The 5gδ level of He⁺ beside an antiproton at R = 6 bohr

An electron in ℝ³ has H = −½Δ − 2/r_A + 1/r_B in atomic units, with A and B fixed 6 apart. In ξ = (r_A+r_B)/6 and η = (r_B−r_A)/6, 5gδ has axial angular momentum m = 2, no node in ξ and 2 nodes in η. We enclose the 5gδ eigenvalue E.

Bounds are rounded outwards (lower ones down, upper ones up). Gaps and percentages come from the printed numbers, unless stated otherwise.

At R = 0 the level is the 5g state of charge 1, at −1/50. At large R, 5gδ becomes A's n = 5 parabolic state with n₁ = 0, n₂ = 2, at −2/25. The united-atom series −1/50 + (8/433125)R² estimates −0.01934, without proof.

With E = −(1/18)p², 2r_Ar_B(H−E) splits into
X = −∂(ξ²−1)∂ + 4/(ξ²−1) + p²(ξ²−1) − 6ξ on ξ > 1 and Y = −∂(1−η²)∂ + 4/(1−η²) + p²(1−η²) − 18η on |η| < 1.
Let α be X's lowest eigenvalue, and β Y's third. Both grow with p, and they cancel at the p of 5gδ. So any p and λ with α ≥ λ ≥ −β prove E ≥ −(1/18)p², and the reverse inequalities prove the reverse.

For a lower bound take p = 0.6 and λ = −20.5, and put ν = 6/2p = 5 and x = 1.2(ξ−1). Expand in Laguerre functions, f = x e^(−x/2) Σ cₖLₖ⁽²⁾(x), whose squared norms go as the binomials C(k+2,2). X is the diagonal 2.4(k+3/2) − ν(ν−1) − 6, plus D†D with D = x d/dx + x/2 − 4, minus 2.4/(x+2.4). D†D is a sum of squares that link neighbouring k. The last term is −1 plus more squares, since f²x/(x+2.4) is the minimum of (f−d)² + xd²/2.4 over a second series d with coefficients dₖ. Dropping the squares that reach k ≥ 3 can only lower X + 20.5. It leaves a diagonal tail ≥ 4.30 and this form, exact in the proof and rounded here:
−2.9c₀² − 1.5c₁² + 11.4c₂² + (3c₀ + 3c₁)² + 3(2c₁ + 4c₂)² + (c₀ − d₀)² + 3(c₁ − d₁)² + 6(c₂ − d₂)² + 1.25(d₀ − d₁)² + 5(d₁ − d₂)².
Gaussian elimination, here and below on the exact form, gives the pivots 2.25 (d₀), 6.66 (c₀), 8.51 (d₁), 9.74 (c₁), 7.88 (d₂), 5.28 (c₂). Each negative one counts an eigenvalue under λ, and with no negative pivot, α ≥ −20.5.

On series Σ (2l+1)uₗPₗ⁽²⁾(η) of associated Legendre functions, Y − 20.5 has the form Σ C(l+2,4)[(2l+1)(l²+l−38.5)uₗ² + 18(l+3)(uₗ−uₗ₊₁)² + 0.36(l+3)(l+4)(uₗ−uₗ₊₂)²/(2l+3)]. Dropping the squares that reach l ≥ 8 leaves a tail ≥ 33.5 and this symmetric 6×6 band matrix:
l | diagonal | to l+1 | to l+2 | pivot
2 | −70.96 | −90 | −1.543 | −71.0
3 | −289.1 | −540 | −8.4 | −175
4 | −38.47 | −1890 | −27.49 | 1616
5 | 3736 | −5040 | −69.78 | 1586
6 | 19592 | −11340 | – | 3374
7 | 44485 | – | – | 4856
With 2 negative pivots, β ≥ 20.5 and E ≥ −(1/18)(0.6)² ≥ −0.02000.

For an upper bound keep every square, but set the coefficients with k ≥ 3 or l ≥ 8 to zero, which can only raise α and β. At p = 0.593, λ = −20.7 and ν = 3000/593, X + 20.7 gives
−3.277c₀² − 2.714c₁² + 8.804c₂² + (3.059c₀ + 3c₁)² + 3(2.059c₁ + 4c₂)² + 6(1.059c₂)² + (c₀ − d₀)² + 3(c₁ − d₁)² + 6(c₂ − d₂)² + 1.265(d₀ − d₁)² + 5.059(d₁ − d₂)² + 12.65d₂²,
which is about −0.54 at (d₀, c₀, d₁, c₁, d₂, c₂) = (4, 11, −2, −8, 0, 3), so α < −20.7. Y − 20.7 gives Σ C(l+2,4)[(2l+1)(l²+l−38.7)uₗ² + 18(l+3)(uₗ−uₗ₊₁)² + 0.351649(l+3)(l+4)(uₗ−uₗ₊₂)²/(2l+3)]:
l | diagonal | to l+1 | to l+2 | pivot
2 | −71.99 | −90 | −1.507 | −72.0
3 | −296.3 | −540 | −8.205 | −184
4 | −66.14 | −1890 | −26.85 | 1509
5 | 3657 | −5040 | −68.17 | 1351
6 | 19558 | −11340 | – | 501
7 | 67072 | – | – | −201537
With 3 negative pivots, β < 20.7 and E < −0.01953.

Keeping N Laguerre and L Legendre terms, and tuning p, gives these bounds on E. The spreads are the distances between the two bounds on α, and on β, at the true p.
N | L | α spread | β spread | lower | upper | gap/(−E) | time
0 | 0 | – | – | −0.0965 | none | – | 9 ms
2 | 4 | 3 | 5 | −0.0244 | −0.0168 | 39% | 9 ms
3 | 6 | 0.2 | 0.08 | −0.01985 | −0.01962 | 1.2% | 10 ms
4 | 8 | 7×10⁻⁶ | 5×10⁻⁵ | −0.019736936 | −0.019736883 | 0.00027% | 10 ms
5 | 10 | 2×10⁻⁷ | 6×10⁻⁹ | −0.01973689037 | −0.01973689022 | 7.6×10⁻⁷% | 9 ms
The first row, with no squares, solves 6p + 3/p − 9/p² = 5. With long cuts but one whole group of squares omitted, the bound is −0.0815 without 18(1−η) (313% too low), −0.0221 without D†D (12% too low), −0.02040 without the differences of the dₖ (3.4% too low) and −0.01995 without p²(1−η²) (1.1% too low). The estimate −0.01934 was 2.0% too high.

Uncertified, the eigenfunctions of X and Y for 5gδ have ⟨ξ⟩ = 7.640, ⟨ξ²⟩ = 64.67, ⟨η⟩ = 0.004 and ⟨η²⟩ = 0.329. So ⟨1/r_A⟩ = (1/3)(7.640 + 0.004)/(64.67 − 0.329) = 0.0396, ⟨1/r_B⟩ = (1/3)(7.640 − 0.004)/(64.67 − 0.329) = 0.0396. Their unrounded values give ⟨−½Δ⟩ = 0.0199 and, by the virial theorem, dE/dR = −2.7×10⁻⁵.

Changing the number of ξ nodes from 0, cuts that reach a gap of 0.01% before rounding give:
level | ξ, η nodes | p | N | L | E
5gδ | 0, 2 | 0.60 | 4 | 8 | [−0.019737, −0.019736]
6gδ | 1, 2 | 0.50 | 7 | 7 | [−0.013742, −0.013739]
7gδ | 2, 2 | 0.43 | 16 | 7 | [−0.010113, −0.010111]
8gδ | 3, 2 | 0.37 | 28 | 7 | [−0.0077516, −0.0077510]
9gδ | 4, 2 | 0.33 | 43 | 7 | [−0.0061303, −0.0061299]
Written as −1/(2(n−δ)²), their midpoints have the quantum defects δ ≈ −0.033, −0.032, −0.032, −0.032 and −0.031.